Zero-range trimers of two identical ⁴¹K bosons and one ⁸⁷Rb atom

Two identical ⁴¹K bosons and one ⁸⁷Rb atom are at rest in the continuum, with orbital angular momentum L = 0. Units are such that ħ²/2m = 1 and 41/87. The ⁴¹K–⁸⁷Rb and ⁴¹K–⁴¹K pairs have zero-range s-wave forces, which act only while the third particle's wave number q is below Λ = 1. The scattering length is a₁ = −30, −100, −3000, ∞, 1000, 200 or 40 for the first, with a₂ = −50. Enclose the trimers' energies E = −B.

Bounds and ranges are rounded outwards (lower ends down, upper ends up), with λ and each entry of Schur's maximum rounded up. Percentage excesses come from the printed bounds.

Counting levels. Below the dimer threshold, the number of levels under −B equals the number of eigenvalues above 1 of the Skorniakov–Ter-Martirosian kernel K(q, q′) on 0 < q < Λ (Birman–Schwinger). With k = ħ²/2m, a pair ij and its spectator l have kinetic energy κp² + νq², where κ = kᵢ + kⱼ and ν = kₗ + kᵢkⱼ/κ, and d(q) is the pair's inverse scattering amplitude. Passing a particle k from a pair κ to a pair κ′ contributes w/(π sin φ) times the Legendre function Q₀(z) = artanh(1/z), where sin φ = k/√(κκ′) and w counts the exchanges:
⁴¹K–⁸⁷Rb has κ = 128/87 and ν = 169/128, so d₁(q) = √(0.8974q² + (87/128)B) − 1/a₁;
⁴¹K–⁴¹K has κ = 2 and ν = 169/174, so d₂(q) = √(0.4856q² + (1/2)B) − 1/a₂;
w = 1 and sin φ ≈ 0.3203 give K₁₁ ≈ 0.9937 Q₀[((128/87)q² + (128/87)q′² + B)/((82/87)qq′)]/√(d₁(q) d₁(q′));
w = √2 and sin φ ≈ 0.5830 give K₁₂ ≈ 0.7722 Q₀[(2q² + (128/87)q′² + B)/(2qq′)]/√(d₁(q) d₂(q′)).
K is symmetric, and its other blocks vanish. These decimals are rounded, and everything is calculated from the unrounded κ, ν and sin φ.

Scale invariance. At B = 1/a = 0 and without the cut-off, each block multiplies q^(is − 1/2) by 2w sinh(φs)/[s sin 2φ cosh(πs/2)], with q measured in units of √κ. At s = 0 these form the matrix [1.0746, 1.8582; 1.8582, 0], whose top eigenvalue is at most λ = 2.472. It falls to 1 at s₀ ∈ [1.02690, 1.02691], so when every a is infinite there is an Efimov tower, with energy ratios tending to exp(2π/s₀) ≈ 454.2. Since Q₀ is positive and falls as B grows, Schur's test rules out levels below −B if d(q) ≥ λq√(ν/κ) for all q < Λ. Take a₁ = 200, where the threshold is at B ≈ 3.678×10⁻⁵. The worst q is Λ, so B ≤ max of κ(λΛ√(ν/κ) + 1/a)² − νΛ², that is of 6.79 and 4.83.

Sharper tests. A trace of K² or K⁴ below 1 also excludes levels. For two-sided bounds, K is interpolated at n Gauss points on each of about 5 panels (more at shallower depths). Analyticity bounds the error in the Hilbert–Schmidt norm by a δ ∝ 3⁻ⁿ, and no eigenvalue moves by more. For the lowest level:
test | B ≥ | B ≤ | its excess over the best lower bound | time
Schur's test | – | 6.79 | 12830% | <0.01 s
tr K² < 1 | – | 0.0927 | 77% | 0.07 s
tr K⁴ < 1 | – | 0.0579 | 10% | 0.05 s
n = 7, δ ≈ 0.11 | 0.027 | 0.094 | 79% | 0.07 s
n = 10, δ ≈ 0.0040 | 0.0513 | 0.0537 | 2.3% | 0.07 s
n = 14, δ ≈ 4.9×10⁻⁵ | 0.052498 | 0.052528 | 0.029% | 0.09 s
n = 19, δ ≈ 2.0×10⁻⁷ | 0.05251302 | 0.05251327 | 0.00048% | 0.1 s
At that level K's largest eigenvalues in size are about 1.000, −0.555, 0.199, −0.115 and 0.040; all but the 1 are slack in the traces. The leading eigenvector is 64% ⁴¹K–⁸⁷Rb and 36% ⁴¹K–⁴¹K. As the depth below threshold shrinks, the three highest eigenvalues rise (uncertified; the trace runs over all, unrounded):
depth | first | second | third | tr K²
5 | 0.0543 | 0.00029 | 2.1×10⁻⁶ | 0.003888
0.5 | 0.4226 | 0.0278 | 0.00210 | 0.2350
0.05 | 1.011 | 0.2039 | 0.0412 | 1.395
0.005 | 1.440 | 0.4930 | 0.1573 | 3.044
0.0005 | 1.697 | 0.7797 | 0.3232 | 4.614
5×10⁻⁶ | 1.981 | 1.241 | 0.6455 | 7.231
5×10⁻⁸ | 2.138 | 1.425 | 0.7469 | 8.569

The spectrum, with n = 19 (14 for the last column) and up to five levels. Depths are measured from the threshold.
a₁ | threshold B | depths of the levels | any other is shallower than
−30 | 0 | [0.03955, 0.03956] | 1×10⁻⁹
−100 | 0 | [0.04721, 0.04722] | 1×10⁻⁹
−3000 | 0 | [0.05059, 0.05060]; [1.045×10⁻⁵, 1.047×10⁻⁵] | 1×10⁻⁹
∞ | 0 | [0.05071, 0.05072]; [1.421×10⁻⁵, 1.422×10⁻⁵] | 1×10⁻⁹
1000 | 1.471×10⁻⁶ | [0.05106, 0.05107]; [2.578×10⁻⁵, 2.579×10⁻⁵] | 1×10⁻⁹
200 | 3.678×10⁻⁵ | [0.05247, 0.05248]; [6.574×10⁻⁵, 6.575×10⁻⁵] | 4×10⁻⁹
40 | 0.0009195 | [0.05913, 0.05914]; [8.733×10⁻⁵, 8.734×10⁻⁵] | 9×10⁻⁸
At a₁ = −30, −100 and −3000 the trimer is Borromean, as no pair binds.